A two-dimensional donor in a disc with a magnetic field and a flux line: hypervirial bounds

In effective atomic units, H = ½(−i∇ + A)² − 1/r acts in the 2D continuum region r < 1.5, with ψ = 0 at r = 1.5. The vector potential A_φ = ½r + (1/3)/r describes a uniform field B = 1 and a line of 1/3 flux quanta at the centre. States go as e^(imφ). The wave function is regular at r = 0. Use moments of the density to locate E, the lowest level with m = 1, and its force on the wall at r = R = 1.5, meaning −∂E/∂R at fixed potential. Levels are counted within that sector.

Bounds, including intermediate ones, are rounded outwards (lower ones down, upper ones up), and the e at which the search starts is rounded down. Gaps come from the printed numbers.

Here ½(m/r + A_φ)² = (8/9)/r² + 2/3 + 0.125r², so the kinetic energy has angular momentum 4/3. With r = 1.5x and e = 4.5E, u = √r × (radial function) obeys −u″ + Qu = eu, where Q = (55/36)/x² − 3/x + 3 + (81/64)x². Let ∫u² dx = 1 and w = u′(1)². For g(0) = 0, the commutator with g∂ + ∂g gives ⟨Dg⟩ = g(1)w, where Dg = ½g‴ + 2(e − Q)g′ − Q′g. So
  g = x: w = 2e + 3⟨1/x⟩ − 6 − (81/16)⟨x²⟩
  g = x²: w = 4e⟨x⟩ − (55/18)⟨1/x⟩ + 9 − 12⟨x⟩ − (243/32)⟨x³⟩
  g = x³: w = 6e⟨x²⟩ − 28/9 + 15⟨x⟩ − 18⟨x²⟩ − (81/8)⟨x⁴⟩
  g = x⁴: w = 8e⟨x³⟩ + (17/6)⟨x⟩ + 21⟨x²⟩ − 24⟨x³⟩ − (405/32)⟨x⁵⟩
  g = x⁵: w = 10e⟨x⁴⟩ + (160/9)⟨x²⟩ + 27⟨x³⟩ − 30⟨x⁴⟩ − (243/16)⟨x⁶⟩
  g = x⁶: w = 12e⟨x⁵⟩ + (805/18)⟨x³⟩ + 33⟨x⁴⟩ − 36⟨x⁵⟩ − (567/32)⟨x⁷⟩
  g = x⁷: w = 14e⟨x⁶⟩ + (260/3)⟨x⁴⟩ + 39⟨x⁵⟩ − 42⟨x⁶⟩ − (81/4)⟨x⁸⟩
If Dg > 0 inside and g(1) ≤ 0, the two sides have opposite signs, so no level has that e. Dg is linear in e, so checking two energies excludes all between. The windows below are placed knowing the levels, from local-energy bounds.

The terms 2/3 + 0.125r² are at least 2/3. Removing the wall at r = 1.5 lowers every level, to the Coulomb level n = 4/3 + 1/2 = 11/6, so E ≥ −1²/(2·(11/6)²) + 2/3 ≥ 0.5179. The search therefore starts at e = 2.

g = x − 3x² + 2x³ has g(1) = 0 and
  x·Dg = e(2x − 12x² + 12x³) + 73/6 − (353/9)x + 66x² − (657/16)x³ + (729/32)x⁴ − (81/4)x⁵.
At e = 2 that is 73/6 − (317/9)x + 42x² − (273/16)x³ + (729/32)x⁴ − (81/4)x⁵, whose coefficients of x^j(1 − x)^(5 − j) are 73/6, 461/18, 205/9, 925/48, 9965/288, 1271/288.
At e = 8 that is 73/6 − (209/9)x − 30x² + (879/16)x³ + (729/32)x⁴ − (81/4)x⁵, which stays above 0.52 on 0 < x < 1, coming closest near x = 0.55.
This excludes 2 ≤ e ≤ 8.

g = 3x + 2x² − 18x³ + 25x⁵ − 12x⁶ has g(1) = 0 and
  x·Dg = e(6x + 8x² − 108x³ + 250x⁵ − 144x⁶) + 26/9 + 56x − 294x² + (108469/144)x³ + (5911/48)x⁴ − (3855/4)x⁵ + 432x⁶ − (6075/16)x⁷ + (1701/8)x⁸.
At e = 8 that is 26/9 + 104x − 230x² − (15947/144)x³ + (5911/48)x⁴ + (4145/4)x⁵ − 720x⁶ − (6075/16)x⁷ + (1701/8)x⁸, which stays above 2.8 on 0 < x < 1, coming closest near x = 0.
At e = 11 that is 26/9 + 122x − 206x² − (62603/144)x³ + (5911/48)x⁴ + (7145/4)x⁵ − 1152x⁶ − (6075/16)x⁷ + (1701/8)x⁸, which stays above 0.61 on 0 < x < 1, coming closest near x = 0.55.
This excludes 8 ≤ e ≤ 11.

g = 2x + x² − 184x³ + 809x⁴ − 1350x⁵ + 990x⁶ − 268x⁷ has g(1) = 0 and
  x·Dg = e(4x + 4x² − 1104x³ + 6472x⁴ − 13500x⁵ + 11880x⁶ − 3752x⁷) + 53/18 + (5125/9)x − (2879/6)x² − (29673/8)x³ − (371155/32)x⁴ + (155419/3)x⁵ − (1802589/32)x⁶ + (254073/8)x⁷ − (280665/16)x⁸ + 5427x⁹.
At e = 27 that is 53/18 + (6097/9)x − (2231/6)x² − (268137/8)x³ + (5220653/32)x⁴ − (938081/3)x⁵ + (8461731/32)x⁶ − (556359/8)x⁷ − (280665/16)x⁸ + 5427x⁹, which stays above 1 on 0 < x < 1, coming closest near x = 0.36.
At e = 30 that is 53/18 + (6205/9)x − (2159/6)x² − (294633/8)x³ + (5841965/32)x⁴ − (1059581/3)x⁵ + (9602211/32)x⁶ − (646407/8)x⁷ − (280665/16)x⁸ + 5427x⁹, which stays above 0.77 on 0 < x < 1, coming closest near x = 0.74.
This excludes 27 ≤ e ≤ 30.

Local-energy bounds show that the lowest level is the only one between e = 11 and 27, with the next Δ ≈ 36.3 higher. For each degree of g, linear programs extend chains of excluded windows inwards from those two values until the steps become small, each aimed part of the way to the known level and checked exactly. On what is left, any g with g(1) = 1 puts w between the extremes of Dg.
degree | new windows | e ≥ | e ≤ | gap/Δ | w ≥ | w ≤ | seconds
4 | 0 | 11 | 27 | 0.44 | 19 | 54 | 0.06
6 | 2 | 12 | 27 | 0.41 | 23 | 53 | 0.1
8 | 16 | 15.5 | 16.7 | 0.033 | 29.3 | 31.8 | 0.4
10 | 13 | 15.822 | 15.890 | 0.0019 | 29.92 | 30.07 | 0.4
12 | 21 | 15.86468 | 15.86544 | 2.1e-5 | 30.0125 | 30.0141 | 0.8
The best of these give 3.52548 ≤ E ≤ 3.52566, and the force w/(2R³) = w/6.75 lies between 4.44629 and 4.44654.

The eigenfunction has e ≈ 15.87, ⟨1/x⟩ ≈ 2.001, ⟨x⟩ ≈ 0.5596 and ⟨x²⟩ ≈ 0.3400 (uncertified), so the first relation reads w ≈ 31.74 + 6.00 − 6.00 − 1.72 ≈ 30.0.